CH₃⁸⁺ as an even chain, lowest π state: a lower bound from the local energy, built term by term

An electron moves around these fixed nuclei, with positions (x, y, z) in bohr:
  1: charge 6 at (0, 0, −0.022)
  2: charge 1 at (0, 0, 0.778)
  3: charge 1 at (0, 0, 1.578)
  4: charge 1 at (0, 0, 2.378)
E is the lowest level that is odd in x. In atomic units, without the constant repulsion between the nuclei, H = −∇²/2 + V, where V is the sum over the nuclei of −(charge)/(distance from the nucleus). The lowest such state is χ = x times a positive function, as it has no nodes beyond those that its symmetry forces. Since ∇²χ = 0, ∇²(χf) = χΔf, where Δf = ∇²f + 2∇χ·∇f/χ.
A variational calculation with many Gaussians gives E ≈ −6.544 (computed). The task is to prove a lower bound without a basis set.

Terms that are alike share a coefficient, and are written as sums:
  Σ is over all the nuclei
  Σ_A is over nucleus 1
  Σ_B is over nucleus 2
  Σ_C is over nucleus 3
  Σ_D is over nucleus 4
  Σ_K is over the pair (1, 2), 0.80 apart
  Σ_L is over the pair (2, 3), 0.80 apart
  Σ_M is over the pair (3, 4), 0.80 apart
Inside a sum, a is the electron's distance from the first nucleus and b from the second. So |∇a| = 1 and Δa = 4/a, and c = ∇a·∇b is the cosine of the angle between the directions to the two nuclei. Also r² = x² + y² + z².

The local energy of φ = χ exp(−S) is
  W = Hφ/φ = V + ΔS/2 − |∇S|²/2.
For any state ψ of this symmetry, integration by parts gives ⟨ψ|H − W|ψ⟩ = ∫|∇ψ − ψ∇φ/φ|²/2 ≥ 0, so E ≥ inf W (Barta's inequality). Here S must be finite inside the region. It may have cusps, but no kink across a surface, which would add a delta function to W. W is concave in the coefficients of S, so optimizing them is a convex problem with one constraint for each configuration, and only a few constraints are active. Adding a multiple of f to S changes W at the rate Δf/2 − ∇S·∇f. It can raise the best bound by at most its coefficient times the sum of these rates, weighted by the active constraints' Lagrange multipliers. Limits are for ε → 0⁺. Where W diverges, the constraint is that its leading coefficient is not negative, and the rates are those of that coefficient. The rates use the printed coefficients. Multipliers and optimized values are only computed. The multipliers add up to 1, apart from those where W diverges, and negligible ones are left out. “Proved” means that W ≥ the bound was verified for all configurations by interval arithmetic on boxes, with 1/r as a coordinate far away, and with each pole bounded through its coefficient. Proved bounds are rounded down, and the gaps and their percentages come from the bounds and E as printed.

Start with S = α Σ_A(a) + β Σ_B(a) + γ Σ_C(a) + δ Σ_D(a), a product of orbitals on all the nuclei. W's poles at the nuclei must not be negative, so α ≥ 3, β ≥ 1/2, γ ≥ 1/2 and δ ≥ 1/2. But far away all the ∇a are parallel, so |∇S|² tends to at least 81/4, and the best bound is only −81/8. S needs each cusp only near its own nucleus.

Each new term comes from a scan of simple ones, with additive constants sized from the variational calculation. Every candidate in turn is added, with all the coefficients roughly optimized, and one is picked by how close its bound comes to the computed E, with a penalty for a long formula. The other candidates shown are sampled afterwards, favouring those that gain, but leaving out any that beat it or nearly tie. Pairs of the candidates shown are tried too, though some may be skipped. A pair is kept only if it looks clearly better than those tried that include the term picked and have no tiny coefficient. The search also tries dropping a term that it added earlier, or changing any additive constant in it. These tries are reported only when they are adopted.

Round 1. About 330 candidates are tried for a term ηf, including these:
  f = ln(Σ(exp(−4a))), for which, with m for the sum, ∇m = Σ((−4 exp(−4a))∇a), Δm = Σ((16 − 16/a) exp(−4a)) and Δf = Δm/m − |∇m|²/m².
  f = Σ_D(1/(0.1 + a²)), Δf = Σ_D(8a²/(0.1 + a²)³ − 10/(0.1 + a²)²).
  f = Σ_M(ln(1 + (a − b)²)), Δf = Σ_M(8(a − b)/(a(1 + (a − b)²)) − 8(a − b)/(b(1 + (a − b)²)) + 4(1 − c)/(1 + (a − b)²) + 8(a − b)²(c − 1)/(1 + (a − b)²)²).
  f = ln(5 Σ_A(exp(−1.5a)) + Σ_B(exp(−1.5a)) + Σ_C(exp(−1.5a)) + Σ_D(exp(−1.5a))).
With all the coefficients optimized again:
  f | best η | bound
  ln(Σ(exp(−4a))) | −0.16 | −6.70
  Σ_D(1/(0.1 + a²)) | no gain (meaning under about 1% of what is left to gain)
  Σ_M(ln(1 + (a − b)²)) | −0.25 | −8.95
  ln(5 Σ_A(exp(−1.5a)) + Σ_B(exp(−1.5a)) + Σ_C(exp(−1.5a)) + Σ_D(exp(−1.5a))) | −0.84 | −6.62
Keep ln(5 Σ_A(exp(−1.5a)) + Σ_B(exp(−1.5a)) + Σ_C(exp(−1.5a)) + Σ_D(exp(−1.5a))), so that S = α Σ_A(a) + β Σ_B(a) + γ Σ_C(a) + δ Σ_D(a) + η ln(5 Σ_A(exp(−1.5a)) + Σ_B(exp(−1.5a)) + Σ_C(exp(−1.5a)) + Σ_D(exp(−1.5a))).
With η = −0.84, δ = −0.04, γ = 0.17, β = 0.07 and α = 1.9, E ≥ −6.624 is proved, which leaves a gap of 0.080 to the computed E.
At the optimum, the active constraints are:
  (1) (0.71, 0, 0.28), 0.77 from nucleus 1: multiplier 0.787
  (2) (0, 0, −0.42), 0.40 from nucleus 1: multiplier 0.21
  (3) (0, 0, 0.83), 0.052 from nucleus 2: multiplier 0.003

Round 2. About 320 candidates are tried for a term ζf, including these:
  f = Σ_K(b/(2 + a)), Δf = Σ_K(4/(b(2 + a)) − 4b/(a(2 + a)²) − 2c/(2 + a)² + 2b/(2 + a)³).
  f = Σ_L(a/(2 + b)), Δf = Σ_L(4/(a(2 + b)) − 4a/(b(2 + b)²) − 2c/(2 + b)² + 2a/(2 + b)³).
  f = Σ_L(ln(a + b)), Δf = Σ_L(4/(a(a + b)) + 4/(b(a + b)) − 2(1 + c)/(a + b)²).
  f = Σ_K(1/(a + b)), Δf = Σ_K(−4/(a(a + b)²) − 4/(b(a + b)²) + 4(1 + c)/(a + b)³).
  f = ln(0.1 + r²), Δf = 10/(0.1 + r²) − 4r²/(0.1 + r²)².
  f = Σ_C(ln(0.1 + a²)), Δf = Σ_C(10/(0.1 + a²) − 4a²/(0.1 + a²)²).
  f = Σ_L((a − b)³), Δf = Σ_L(−12a²/b + 48a + 12b²/a − 48b − 12ac + 12bc).
With all the coefficients optimized again:
  f | rates at (1), (2), (3) | weighted sum | best ζ | bound
  Σ_K(b/(2 + a)) | 0.14, −1.1, 12 | −0.085 | −0.70 | −6.566
  Σ_L(a/(2 + b)) | −0.0029, −0.29, 13 | −0.024 | −1.3 | −6.592
  Σ_L(ln(a + b)) | 0.065, −1.5, 51 | −0.11 | −0.17 | −6.614
  Σ_K(1/(a + b)) | 0.74, 0.99, −38 | 0.68 | 0.041 | −6.602
  ln(0.1 + r²) | −2.0, 3.3, −1.6 | −0.89 | −0.058 | −6.580
  Σ_C(ln(0.1 + a²)) | 0.41, −2.5, 11 | −0.17 | −0.27 | −6.585
  Σ_L((a − b)³) | −0.71, 1.3, 36 | −0.18 | −0.12 | −6.611
Keep Σ_K(b/(2 + a)), so that S = α Σ_A(a) + β Σ_B(a) + γ Σ_C(a) + δ Σ_D(a) + η ln(5 Σ_A(exp(−1.5a)) + Σ_B(exp(−1.5a)) + Σ_C(exp(−1.5a)) + Σ_D(exp(−1.5a))) + ζ Σ_K(b/(2 + a)).
With ζ = −0.7, η = −0.66, δ = −0.03, γ = 0.12, β = 0.424 and α = 2.005, E ≥ −6.567 is proved, which leaves a gap of 0.023.
At the optimum, the active constraints are:
  (1) (0.55, 0, 0.15), 0.58 from nucleus 1: multiplier 0.67
  (2) (0, 0, −0.73), 0.71 from nucleus 1: multiplier 0.22
  (3) (1.1, 0, 0.6), 1.1 from nucleus 2: multiplier 0.09
  (4) (0, 0, 1.9), 0.32 from nucleus 3: multiplier 0.02

Round 3. About 320 candidates are tried for a term κf, including these:
  f = Σ_B(ln(0.1 + a²)), Δf = Σ_B(10/(0.1 + a²) − 4a²/(0.1 + a²)²).
  f = ln(Σ_A(exp(−2.5a)) + Σ_B(exp(−2.5a)) + Σ_C(exp(−2.5a)) + 0.03 Σ_D(exp(−2.5a))).
  f = ln(Σ(1/(1 + a)⁴)), for which, with m for the sum, ∇m = Σ((−4/(1 + a)⁵)∇a), Δm = Σ(20/(1 + a)⁶ − 16/(a(1 + a)⁵)) and Δf = Δm/m − |∇m|²/m².
  f = Σ_B(√(1 + a²)), Δf = Σ_B(5/√(1 + a²) − a²/((1 + a²)√(1 + a²))).
With all the coefficients optimized again:
  f | rates at (1), (2), (3), (4) | weighted sum | best κ | bound
  Σ_B(ln(0.1 + a²)) | 0.77, −3.0, −2.2, −2.4 | −0.39 | −0.033 | −6.5612
  ln(Σ_A(exp(−2.5a)) + Σ_B(exp(−2.5a)) + Σ_C(exp(−2.5a)) + 0.03 Σ_D(exp(−2.5a))) | −0.48, 1.9, 3.0, −6.9 | 0.23 | 0.028 | −6.5629
  ln(Σ(1/(1 + a)⁴)) | 0.27, 2.4, 2.3, −7.5 | 0.77 | 0.026 | −6.5559
  Σ_B(√(1 + a²)) | 0.750, −1.64, −0.543, −0.632 | 0.080 | 0.14 | −6.5613
Keep ln(Σ(1/(1 + a)⁴)), so that S = α Σ_A(a) + β Σ_B(a) + γ Σ_C(a) + δ Σ_D(a) + η ln(5 Σ_A(exp(−1.5a)) + Σ_B(exp(−1.5a)) + Σ_C(exp(−1.5a)) + Σ_D(exp(−1.5a))) + ζ Σ_K(b/(2 + a)) + κ ln(Σ(1/(1 + a)⁴)).
With κ = 0.026, ζ = −0.65, η = −0.77, δ = 0.044, γ = 0.0257, β = 0.4212 and α = 1.906, E ≥ −6.5564 is proved, which leaves a gap of 0.012.
At the optimum, the active constraints are:
  (1) (0.91, 0, 0.36), 0.99 from nucleus 1: multiplier 0.5423
  (2) (0.34, 0, 0.08), 0.35 from nucleus 1: multiplier 0.27
  (3) (0, 0, −0.8), 0.78 from nucleus 1: multiplier 0.18
  (4) (0, 0, 0.87), 0.092 from nucleus 2: multiplier 0.007
  (5) (0, 0, 1.63), 0.052 from nucleus 3: multiplier 0.0007

Round 4. About 300 candidates are tried for a term νf, including these:
  f = ln(Σ_A(exp(−2.5a)) + 10 Σ_B(exp(−2.5a)) + Σ_C(exp(−2.5a)) + Σ_D(exp(−2.5a))).
  f = ln(Σ_A(exp(−2.5a)) + 0.2 Σ_B(exp(−2.5a)) + Σ_C(exp(−2.5a)) + Σ_D(exp(−2.5a))).
  f = √(1 + r²), Δf = 5/√(1 + r²) − r²/((1 + r²)√(1 + r²)).
One more from the sample is left out, because its weighted sum of rates is unreliable.
With all the coefficients optimized again:
  f | rates at (1), (2), (3), (4), (5) | weighted sum | best ν | bound
  ln(Σ_A(exp(−2.5a)) + 10 Σ_B(exp(−2.5a)) + Σ_C(exp(−2.5a)) + Σ_D(exp(−2.5a))) | 1.34, −3.96, 3.96, −45.8, −34.4 | 0.026 | no gain
  ln(Σ_A(exp(−2.5a)) + 0.2 Σ_B(exp(−2.5a)) + Σ_C(exp(−2.5a)) + Σ_D(exp(−2.5a))) | 2.7, −5.7, 2.2, −19, −73 | 0.14 | 0.087 | −6.5511
  √(1 + r²) | −0.562, 1.32, −0.323, −0.0695, −1.32 | −0.0079 | no gain
Keep ln(Σ_A(exp(−2.5a)) + 0.2 Σ_B(exp(−2.5a)) + Σ_C(exp(−2.5a)) + Σ_D(exp(−2.5a))), so that S = α Σ_A(a) + β Σ_B(a) + γ Σ_C(a) + δ Σ_D(a) + η ln(5 Σ_A(exp(−1.5a)) + Σ_B(exp(−1.5a)) + Σ_C(exp(−1.5a)) + Σ_D(exp(−1.5a))) + ζ Σ_K(b/(2 + a)) + κ ln(Σ(1/(1 + a)⁴)) + ν ln(Σ_A(exp(−2.5a)) + 0.2 Σ_B(exp(−2.5a)) + Σ_C(exp(−2.5a)) + Σ_D(exp(−2.5a))).
With ν = 0.087, κ = 0.038, ζ = −0.55, η = −1.106, δ = 0.074, γ = 0.00273, β = 0.3384 and α = 1.7061, E ≥ −6.5515 is proved, which leaves a gap of 0.0075.

In all, S = 1.7061 Σ_A(a) + 0.3384 Σ_B(a) + 0.00273 Σ_C(a) + 0.074 Σ_D(a) − 1.106 ln(5 Σ_A(exp(−1.5a)) + Σ_B(exp(−1.5a)) + Σ_C(exp(−1.5a)) + Σ_D(exp(−1.5a))) − 0.55 Σ_K(b/(2 + a)) + 0.038 ln(Σ(1/(1 + a)⁴)) + 0.087 ln(Σ_A(exp(−2.5a)) + 0.2 Σ_B(exp(−2.5a)) + Σ_C(exp(−2.5a)) + Σ_D(exp(−2.5a)))
gives E ≥ −6.5515. The gap is 0.11% of the binding energy, −E.